Quantum Max Cut on a gyroelongated triangular bipyramid, with weights

On 8 qubits, hᵢⱼ = (1 − SWAPᵢⱼ)/2 projects on a singlet. Bound the top eigenvalue λ of Σ w hᵢⱼ over the 18 edges:
w = 3 on 1–4, 1–5, 2–5, 2–6, 3–4, 3–6
w = 2 on 1–2, 1–3, 2–3, 4–5, 4–6, 5–6
w = 1 on 1–7, 2–7, 3–7, 4–8, 5–8, 6–8

Bounds are rounded outwards (lower ones down, upper ones up). Percentages come from the printed bounds, and the share of λ that the matching achieves is rounded down.

Any state's score bounds λ from below. A maximum cut, {1,6,7,8} | {2,3,4,5}, misses 1–7, 2–3, 2–5, 3–4, 4–5, 6–8, and scores 24/2 as a product state. Singlets on the matching 1–5, 2–6, 3–4 leave 1/4 on the other edges, and score 9 + 27/4 = 15.75.

From above, a star of d edges has Σh ≤ (d+1)/2, so the positive parts of 2⟨h⟩ − 1 form a fractional matching. Its dual, yᵢ + yⱼ ≥ w with y = 2 on {4,5,6} and 1 on {1,2,3} (0 elsewhere), gives λ ≤ (36 + 9)/2 = 22.5.

Squares of Hermitian operators are nonnegative, and expand by h² = h and {hᵢⱼ, hᵢₖ} = (hᵢⱼ + hᵢₖ − hⱼₖ)/2. Images are under the 12 symmetries generated by (2 3)(4 5), (1 2 3)(4 5 6) and (1 4)(2 6)(3 5)(7 8).
  (9 − 3(h₁₂ + h₁₃) − 4(h₁₄ + h₁₅ + h₁₇))² = 81 − 22.5(h₁₂ + h₁₃) − 28(h₁₄ + h₁₅ + h₁₇) − 4.5h₂₃ − 6(h₂₄ + h₂₅ + h₂₇ + h₃₄ + h₃₅ + h₃₇) − 8(h₄₅ + h₄₇ + h₅₇), weight 5, 6 images
  (7 − 4(h₁₇ + h₂₇ + h₃₇))² = 49 − 24(h₁₇ + h₂₇ + h₃₇) − 8(h₁₂ + h₁₃ + h₂₃), weight 4, 2 images
  (3 − 2(h₁₂ + h₁₅ + h₂₅))² = 9 − 6(h₁₂ + h₁₅ + h₂₅), weight 46, 6 images
The weighted sum is ≥ 0, with constant 6×5×81 + 2×4×49 + 6×46×9 = 5306. Dropping non-edges, each coefficient of −h should reach 297w:
  1–2, 1–3, 2–3, 4–5, 4–6, 5–6: 2×5×22.5 + 5×4.5 + 5×8 + 4×8 + 46×6 = 595.5
  1–4, 1–5, 2–5, 2–6, 3–4, 3–6: 2×5×28 + 2×5×6 + 2×46×6 = 892
  1–7, 2–7, 3–7, 4–8, 5–8, 6–8: 5×28 + 2×5×6 + 4×24 = 296, short by 1 each
Since h ≤ 1, λ ≤ (5306 + 6)/297 < 17.8856.

Diagonalization certifies 16.79957 ≤ λ ≤ 16.79958. Measured from the lower end, the stars are 34% off and these squares 6.5%. At level k of a hierarchy, a semidefinite program finds the best sum of squares of degree-k polynomials in Paulis or swaps:
  Pauli level 1 (6 moments): λ ≤ 21.0001, 25% off
  swap level 1 (34 moments): λ ≤ 17.1683, 2.2% off
  Pauli level 2 (34 moments): λ ≤ 16.9194, 0.71% off
  swap level 1 plus products of two edges (89 moments, 0.2 s): λ ≤ 16.79958, <0.001% off

Uncertified ⟨h⟩ at swap level 1 (in brackets, the top eigenstate), for one edge of each symmetry class: 0.28 (0.17) on 1–2, 0.60 (0.63) on 1–4, 0.49 (0.59) on 1–7. The relaxation puts 7.581 on the 21 pairs within {1…7}, where a total spin ≥ 1/2 allows (7 − 1)(7 + 3)/8 = 7.5. That constraint with its symmetry images gives 17.1141, closing 15% of the gap.

Total spin 4 scores 0. For each lower total spin S, the top eigenvalue, and its bound from swap level 1 with ⟨hS²⟩ = S(S+1)⟨h⟩ imposed:
  S = 3, irrep [7,1], dimension 8 − 1 = 7: 8; bound 8.137
  S = 2, irrep [6,2], dimension 28 − 8 = 20: x/2 ≈ 13.868, where x⁴ − 68x³ + 1616x² − 15664x + 50400 = 0; bound 13.895
  S = 1, irrep [5,3], dimension 56 − 28 = 28: x/2 ≈ 16.541, where x² − 54x + 692 = 0; bound 16.630
  S = 0, irrep [4,4], dimension 70 − 56 = 14: x/2 ≈ 16.800, where x⁴ − 100x³ + 3664x² − 58176x + 336960 = 0; bound 17.045
Only S = 0 has a bound reaching λ.

By the printed squares alone, the matching achieves 15.75/17.8856 ≥ 88.0% of λ.